Envelope bounds from Coulomb and oscillator tangents

(a) A particle in three dimensions has H = −∇² + V with V = ln(r + 2) + √(r² + 4)/2 (ħ²/2m = 1). E(n, ℓ) is the level with n radial nodes and angular momentum ℓ. Enclose E(0, 8), E(1, 5) and E(2, 1).
(b) As in (a), with V = ln(r + 2) + 4√(r² + 4).
(c) As in (a), with V = ln(r + 2) + 8√(r² + 4).

Bounds are rounded outwards (lower ones down, upper ones up). Percentage gaps come from the rounded numbers as printed.

(a) Here V′ = 1/(r + 2) + r/(2√(r² + 4)), and
  (r²V′)′ = r²(r² + 6)/(r² + 4)^(3/2) + r(r + 4)/(r + 2)² ≥ 0
  (V′/r)′ = −r/(2(r² + 4)^(3/2)) − 2(r + 1)/(r²(r + 2)²) ≤ 0
So V is convex in −1/r and concave in r². It lies above each tangent A − Z/r, with levels A − Z²/(2n + 2ℓ + 2)², and below each tangent B + ω²r², with levels B + ω(4n + 2ℓ + 3).

E(0, 8). The best Coulomb contact solves r³V′ = 162, near r = 6.48. At r = 13/2, Z = r²V′ = 169/34 + 2197√185/1480 and A = V + rV′ = 13/17 + 177√185/370 + ln(17/2), so E ≥ 13/17 + 177√185/370 + ln(17/2) − (169/612 + 2197√185/26640)² > 7.45. For the oscillator r³V′ = 361/2 near 6.72. At r = 7, ω² = V′/(2r) = 1/126 + √53/212 and B = V − rV′/2 = −7/18 + 57√53/212 + ln 9, so E ≤ −7/18 + 57√53/212 + ln 9 + 19√(1/126 + √53/212) < 7.68.

E(1, 5). The best Coulomb contact solves r³V′ = 98, near r = 5.46. At r = 11/2, Z = r²V′ = 121/30 + 1331√137/1096 and A = V + rV′ = 11/15 + 129√137/274 + ln(15/2), so E ≥ 11/15 + 129√137/274 + ln(15/2) − (121/420 + 1331√137/15344)² > 6.55. For the oscillator r³V′ = 289/2 near 6.23. At r = 6, ω² = V′/(2r) = 1/96 + √10/80 and B = V − rV′/2 = −3/8 + 11√10/20 + ln 8, so E ≤ −3/8 + 11√10/20 + ln 8 + 17√(1/96 + √10/80) < 7.25.

E(2, 1). The best Coulomb contact solves r³V′ = 32, near r = 3.73. At r = 4, Z = r²V′ = 8/3 + 16√5/5 and A = V + rV′ = 2/3 + 9√5/5 + ln 6, so E ≥ 2/3 + 9√5/5 + ln 6 − (1/3 + 2√5/5)² > 4.97. For the oscillator r³V′ = 169/2 near 5.19. At r = 5, ω² = V′/(2r) = 1/70 + √29/116 and B = V − rV′/2 = −5/14 + 33√29/116 + ln 7, so E ≤ −5/14 + 33√29/116 + ln 7 + 13√(1/70 + √29/116) < 6.33.

The bounds, and their gap as a share of the state's kinetic energy, are
level | lower | upper | numerical (uncertified) | kinetic energy (uncertified) | gap
E(0, 8) | 7.45 | 7.68 | 7.609 | 1.98 | 12%
E(1, 5) | 6.55 | 7.25 | 7.062 | 1.80 | 39%
E(2, 1) | 4.97 | 6.33 | 6.045 | 1.47 | 93%

(b) Here V′ = 1/(r + 2) + 4r/√(r² + 4), and
  (r²V′)′ = 8r²(r² + 6)/(r² + 4)^(3/2) + r(r + 4)/(r + 2)² ≥ 0
  (V′/r)′ = −4r/(r² + 4)^(3/2) − 2(r + 1)/(r²(r + 2)²) ≤ 0
So V is convex in −1/r and concave in r².

E(0, 8). The best Coulomb contact solves r³V′ = 162, near r = 3.54. At r = 7/2, Z = r²V′ = 49/22 + 343√65/65 and A = V + rV′ = 7/11 + 228√65/65 + ln(11/2), so E ≥ 7/11 + 228√65/65 + ln(11/2) − (49/396 + 343√65/1170)² > 24.43. For the oscillator r³V′ = 361/2 near 3.66. At r = 7/2, ω² = V′/(2r) = 2/77 + 4√65/65 and B = V − rV′/2 = −7/22 + 81√65/65 + ln(11/2), so E ≤ −7/22 + 81√65/65 + ln(11/2) + 19√(2/77 + 4√65/65) < 25.17.

E(1, 5). The best Coulomb contact solves r³V′ = 98, near r = 3.03. At r = 3, Z = r²V′ = 9/5 + 108√13/13 and A = V + rV′ = 3/5 + 88√13/13 + ln 5, so E ≥ 3/5 + 88√13/13 + ln 5 − (9/70 + 54√13/91)² > 21.47. For the oscillator r³V′ = 289/2 near 3.41. At r = 7/2, ω² = V′/(2r) = 2/77 + 4√65/65 and B = V − rV′/2 = −7/22 + 81√65/65 + ln(11/2), so E ≤ −7/22 + 81√65/65 + ln(11/2) + 17√(2/77 + 4√65/65) < 23.72.

E(2, 1). The best Coulomb contact solves r³V′ = 32, near r = 2.16. At r = 2, Z = r²V′ = 1 + 8√2 and A = V + rV′ = 1/2 + 12√2 + ln 4, so E ≥ 1/2 + 12√2 + ln 4 − (1/8 + √2)² > 16.48. For the oscillator r³V′ = 169/2 near 2.89. At r = 3, ω² = V′/(2r) = 1/30 + 2√13/13 and B = V − rV′/2 = −3/10 + 34√13/13 + ln 5, so E ≤ −3/10 + 34√13/13 + ln 5 + 13√(1/30 + 2√13/13) < 20.71.

The bounds, and their gap as a share of the state's kinetic energy, are
level | lower | upper | numerical (uncertified) | kinetic energy (uncertified) | gap
E(0, 8) | 24.43 | 25.17 | 25.005 | 6.67 | 11%
E(1, 5) | 21.47 | 23.72 | 23.310 | 5.99 | 38%
E(2, 1) | 16.48 | 20.71 | 20.181 | 4.75 | 89%

(c) Here V′ = 1/(r + 2) + 8r/√(r² + 4), and
  (r²V′)′ = 16r²(r² + 6)/(r² + 4)^(3/2) + r(r + 4)/(r + 2)² ≥ 0
  (V′/r)′ = −8r/(r² + 4)^(3/2) − 2(r + 1)/(r²(r + 2)²) ≤ 0
So V is convex in −1/r and concave in r².

E(0, 8). The best Coulomb contact solves r³V′ = 162, near r = 2.88. At r = 17/6, Z = r²V′ = 289/174 + 9826√433/3897 and A = V + rV′ = 17/29 + 2888√433/1299 + ln(29/6), so E ≥ 17/29 + 2888√433/1299 + ln(29/6) − (289/3132 + 4913√433/35073)² > 39.38. For the oscillator r³V′ = 361/2 near 2.98. At r = 3, ω² = V′/(2r) = 1/30 + 4√13/13 and B = V − rV′/2 = −3/10 + 68√13/13 + ln 5, so E ≤ −3/10 + 68√13/13 + ln 5 + 19√(1/30 + 4√13/13) < 40.49.

E(1, 5). The best Coulomb contact solves r³V′ = 98, near r = 2.48. At r = 5/2, Z = r²V′ = 25/18 + 250√41/41 and A = V + rV′ = 5/9 + 264√41/41 + ln(9/2), so E ≥ 5/9 + 264√41/41 + ln(9/2) − (25/252 + 125√41/287)² > 34.94. For the oscillator r³V′ = 289/2 near 2.78. At r = 8/3, ω² = V′/(2r) = 1389/1120 and B = V − rV′/2 = 1874/105 + ln(14/3), so E ≤ 1874/105 + ln(14/3) + 17√(1389/1120) < 38.32.

E(2, 1). The best Coulomb contact solves r³V′ = 32, near r = 1.79. At r = 5/3, Z = r²V′ = 25/33 + 1000√61/549 and A = V + rV′ = 5/11 + 688√61/183 + ln(11/3), so E ≥ 5/11 + 688√61/183 + ln(11/3) − (25/264 + 125√61/549)² > 27.60. For the oscillator r³V′ = 169/2 near 2.37. At r = 5/2, ω² = V′/(2r) = 2/45 + 8√41/41 and B = V − rV′/2 = −5/18 + 114√41/41 + ln(9/2), so E ≤ −5/18 + 114√41/41 + ln(9/2) + 13√(2/45 + 8√41/41) < 33.82.

The bounds, and their gap as a share of the state's kinetic energy, are
level | lower | upper | numerical (uncertified) | kinetic energy (uncertified) | gap
E(0, 8) | 39.38 | 40.49 | 40.283 | 10.1 | 11%
E(1, 5) | 34.94 | 38.32 | 37.792 | 9.02 | 37%
E(2, 1) | 27.60 | 33.82 | 33.173 | 7.11 | 87%